Is there a gap in a four-state chain with the moves 01 ↔ 23 and 12 ↔ 21?

Each site of an infinite chain has the states |0⟩, |1⟩, |2⟩, |3⟩, and H = Σhᵢ, where hᵢ acts on 2 consecutive sites as P₁ + P₂ + P₃, with orthogonal projectors on
P₁: 2|01⟩ − |23⟩
P₂: |12⟩ − |21⟩
P₃: the span of |13⟩, |20⟩, |22⟩
Bound Δ, the infimum of the positive spectrum over all finite defects and domain walls between zero-energy states.

All bounds are rounded outwards (lower ones down, upper ones up).

The moves conserve the counts N(1) + N(2) and N(1) + N(3). Up to period 3, the repeating patterns on which no term acts are 0, 1, 3, 03, 003, 031 and 033.

On 3 sites, h₁+h₂ splits the strings on which it acts into connected classes:
001 023 (and 4 more with this spectrum): [[4,−2], [−2,1]]/5, eigenvalues 0, 1
012 021 232: [[13,−5,−4], [−5,5,0], [−4,0,2]]/10, characteristic polynomial x(5x² − 10x + 3), eigenvalues 0, (5 − √10)/5, (5 + √10)/5
013 233: [[9,−2], [−2,1]]/5, characteristic polynomial 5x² − 10x + 1, eigenvalues (5 − 2√5)/5, (5 + 2√5)/5
020 (and 12 more with this spectrum): 1
101 123 213: [[8,−4,0], [−4,7,−5], [0,−5,15]]/10, characteristic polynomial (x − 1)(5x² − 10x + 2), eigenvalues (5 − √15)/5, 1, (5 + √15)/5
112 121 211: [[1,−1,0], [−1,2,−1], [0,−1,1]]/2, eigenvalues 0, 1/2, 3/2
120 210: [[3,−1], [−1,1]]/2, characteristic polynomial 2x² − 4x + 1, eigenvalues (2 − √2)/2, (2 + √2)/2
122 212 221: [[3,−1,0], [−1,2,−1], [0,−1,3]]/2, eigenvalues 1/2, 3/2, 2
201 223: [[9,−2], [−2,6]]/5, eigenvalues 1, 2
220 (and 1 more with this spectrum): 2

Lower bounds. Let εₘ be the least nonzero level of m consecutive terms with open ends. Terms more than 1 apart commute, so their products are ≥ 0, and ‖h‖ ≤ 1. Squaring the block and adding its translates, as Knabe did, then gives Δ ≥ (mεₘ − 1)/(m − 1), which no length below makes positive. A semidefinite program also looks for a γ for which H² − γH splits into positive m-term pieces and positive distant products, so Δ ≥ γ.
m | largest matrix | εₘ ≥ | in the class of | unknowns in the program | γ | seconds
2 | 3 | 0.1055 | 013 | 5 | fails (≈ −0.18) | 0.02
3 | 6 | 0.0417 | 0101 | 47 | fails (≈ −0.054) | 0.06
4 | 10 | 0.0338 | 01012 | 304 | none | 0.2
5 | 20 | 0.0338 | 001012 | – | not run | 0.2

Upper bounds. H maps a finite defect in such patterns only to other shapes and positions of it, and any positive level among these is at least Δ (z is the Bloch phase per step, tried at ±1). A search of thousands of defects for low levels gave these examples:
- …111 333… cannot move. On it H = 1.
- …000 1 333… and …000 2 333… form a closed class, which stays in place. On it 5H = [[9,−2], [−2,1]]. Here the lowest level is (5 − 2√5)/5 ≤ 0.1056.
- …111 2 111… only hops, in steps of 1. On it 2H = 2 − z − z⁻¹. Its rank is 0 at z = 1 but 1 at z = −1. So a band rises continuously from zero, as about 0.50 times the squared change in wave number.

Hence Δ = 0, and no block of any length could give a positive bound.